Josephson array at offset charge 1/3 on the simple cubic lattice: moment bootstrap

On the infinite simple cubic lattice, each site has a phase θ and an integer charge n = −i∂/∂θ. A site has 6 neighbours. With ν = n − 1/3 and θ_ij = θ_i − θ_j,
H = ½ Σ ν_i² − (1/3) Σ_⟨ij⟩ cos θ_ij.
Bound the ground-state energy per site, e.

Bounds and proved ranges are rounded outwards (lower ends down, upper ends up). Gaps come from the rounded bounds.

A first lower bound is an uncertainty relation. Let C + iS = (1/3) Σ_j exp i(θ − θ_j) around a site, so that C² + S² ≤ 4. For A = ν − i(0.4)S, A†A ≥ 0 reads ν² ≥ 0.4C − 0.16S². A site's energy is at least ½ν² − ½C ≥ 0.08C² − 0.3C − 0.32, so e ≥ −0.60125. Using instead ν² ≥ 1/9 and C ≤ 2 gives −17/18.

Trial states give the upper bounds −0.338 from a mean-field product with ⟨n⟩ = 0.36 and |⟨exp iθ⟩| = 0.76; −0.342 from a product of clusters of 4 sites.

The bootstrap works with the moments of a large periodic lattice's ground state, which stays a ground state when averaged over the space group, complex conjugation and the global phase. Let 1 be a neighbour of site 0, with a prime for another such neighbour, and average over the choices. Products are Weyl-ordered. Then
e = ½⟨ν²⟩ − ⟨cos(θ₀ − θ₁)⟩.
Minimizing this under constraints that the ground state obeys gives a lower bound. For any operators O, the matrix ⟨O†O′⟩ is positive (positivity), and ⟨[H, O]⟩ = 0 (stationarity). As no O can lower the energy, the matrix G(O, O′) = ½⟨O†[H, O′] + O′†[H, O]⟩ is positive too (stability). For example,
⟨[H, ν₀ exp i(θ₀ − θ₁)]⟩ = −1/6 − (5/6)⟨cos(θ₁ − θ₁′)⟩ − ⟨ν₀ν₁ cos(θ₀ − θ₁)⟩ + ⟨ν₀² cos(θ₀ − θ₁)⟩ + (1/6)⟨cos(2θ₀ − 2θ₁)⟩ + (5/6)⟨cos(2θ₀ − θ₁ − θ₁′)⟩ = 0
G(exp(iθ), exp(iθ)) = 1/2 + ⟨ν⟩
G(exp(−iθ), exp(−iθ)) = 1/2 − ⟨ν⟩
G(exp i(θ₀ − θ₁), exp i(θ₀ − θ₁)) = 1

The first rung is positivity for the operators 1, ν₀, and ν_j and exp ±iθ_0j for the 6 neighbours j of site 0. Later rungs add stationarity and stability, which grow with the moments in use, and these groups of operators (not counting any that the first rung has):
phases (25 operators): exp iθ within two steps
far (78 operators): ν and exp iθ_ij on bonds with an end within one step
two-step (66 operators): exp iθ_ik for two-step paths ijk that contain site 0
doubles (102 operators): exp 2iθ_ij on bonds at site 0, and exp ±i(θ_ji + θ_jk) for paths ijk that contain site 0
kicks (76 operators): exp iθ_i times 1, ν_i, ν_j or exp iθ_ij, and adjoints, on the same bonds
currents (24 operators): ν_i exp ±iθ_ij there
integers: ⟨O†N(N − 1)O′⟩ is positive for phase factors O, as N = n₀ or n₀ + n_j is a whole number
Each dual certificate is checked in interval arithmetic. Its residual is controlled by a priori bounds from ⟨ν²⟩ ≤ 2.2, which holds because e is at most the energy of n = 0.

Each row keeps the earlier constraints. Where there was a choice, the first column shows the gap that each candidate would leave, and the best was taken. Gaps to −0.342 are relative to the best trial state's gain over the state n = 0, which is 1/18 + 0.342 ≈ 0.398.
gap if added | added | moments | largest matrix | e ≥ | gap | seconds (other candidates excluded)
– | first rung | 14 | 20 | −0.496 | 39% | 0.01
phases 39%, far 35%, two-step 29%, doubles 24%, kicks 21%, currents 21%, integers 39%, stationarity 39%, stability 39% | kicks | 48 | 38 | −0.424 | 21% | 0.06
phases 21%, far 20%, two-step 20%, doubles 21%, currents 21%, integers 21%, stationarity 21%, stability 21% | far | 95 | 98 | −0.420 | 20% | 0.2
phases 20%, two-step 19%, doubles 19%, currents 16%, integers 20%, stationarity 19%, stability 20% | currents | 133 | 122 | −0.407 | 16% | 0.5
phases 16%, two-step 15%, doubles 15%, integers 16%, stationarity 15%, stability 16% | doubles | 364 | 224 | −0.400 | 15% | 4
phases 15%, two-step 13%, integers 15%, stationarity 14%, stability 15% | two-step | 538 | 290 | −0.395 | 13% | 9
phases 13%, integers 13%, stationarity 13%, stability 13% | stationarity | 538 | 290 | −0.395 | 13% | 10
phases 13%, integers 13%, stability 13% | phases | 538 | 290 | −0.395 | 13% | 9
integers 13%, stability 13% | integers | 719 | 290 | −0.395 | 13% | 9
– | stability | 782 | 290 | −0.395 | 13% | 10
The last rung has 35 stationarity equations. Its gap is 16% without currents, 15% without far, 14% without two-step, 14% without doubles and still 13% without any one of stationarity, kicks, stability, phases or integers.

Some optimal moments of the first and last rungs follow. They are uncertified, and quantities at an optimum use their unrounded values. Extremizing a moment on the last rung, with the energy held below the best trial state's, proves a range for it. A dash marks a first-rung moment that isn't in e, or a range that wasn't calculated.
moment | first rung | last rung | proved range
⟨ν⟩ | – | 0.00 | −0.14 to 0.16
⟨ν²⟩ | 0.37 | 0.52 | 0.43 to 0.72
⟨cos(θ₀ − θ₁)⟩ | 0.68 | 0.65 | 0.56 to 0.71
⟨ν₀ν₁⟩ | – | −0.060 | –
⟨cos(2θ₀ − 2θ₁)⟩ | – | 0.182 | –
The mean charge ⟨n⟩ = ⟨ν⟩ + 1/3 is strictly between 0 and 1, which excludes a Mott insulator of integer filling. In all, −0.395 ≤ e ≤ −0.342. Fitted to the last rung's moments, the operator A ≈ ν₀ − 0.28i Σ_j sin θ_0j + 0.031i Σ_j sin 2θ_0j has ⟨A†A⟩ = 0.011 before rounding, against 0.52 for its first term alone, so its square is a nearly tight constraint.

With kicks, far, currents, doubles and two-step added, at other Josephson couplings:
factor | e ≥ | trial state's e | ⟨ν⟩
1/4 | −0.017 | 0.034 | −0.32 to 0.32
1/2 | −0.106 | −0.069 | −0.27 to 0.27
2 | −1.106 | −1.063 | −0.29 to 0.29
4 | −2.71 | −2.59 | −0.46 to 0.46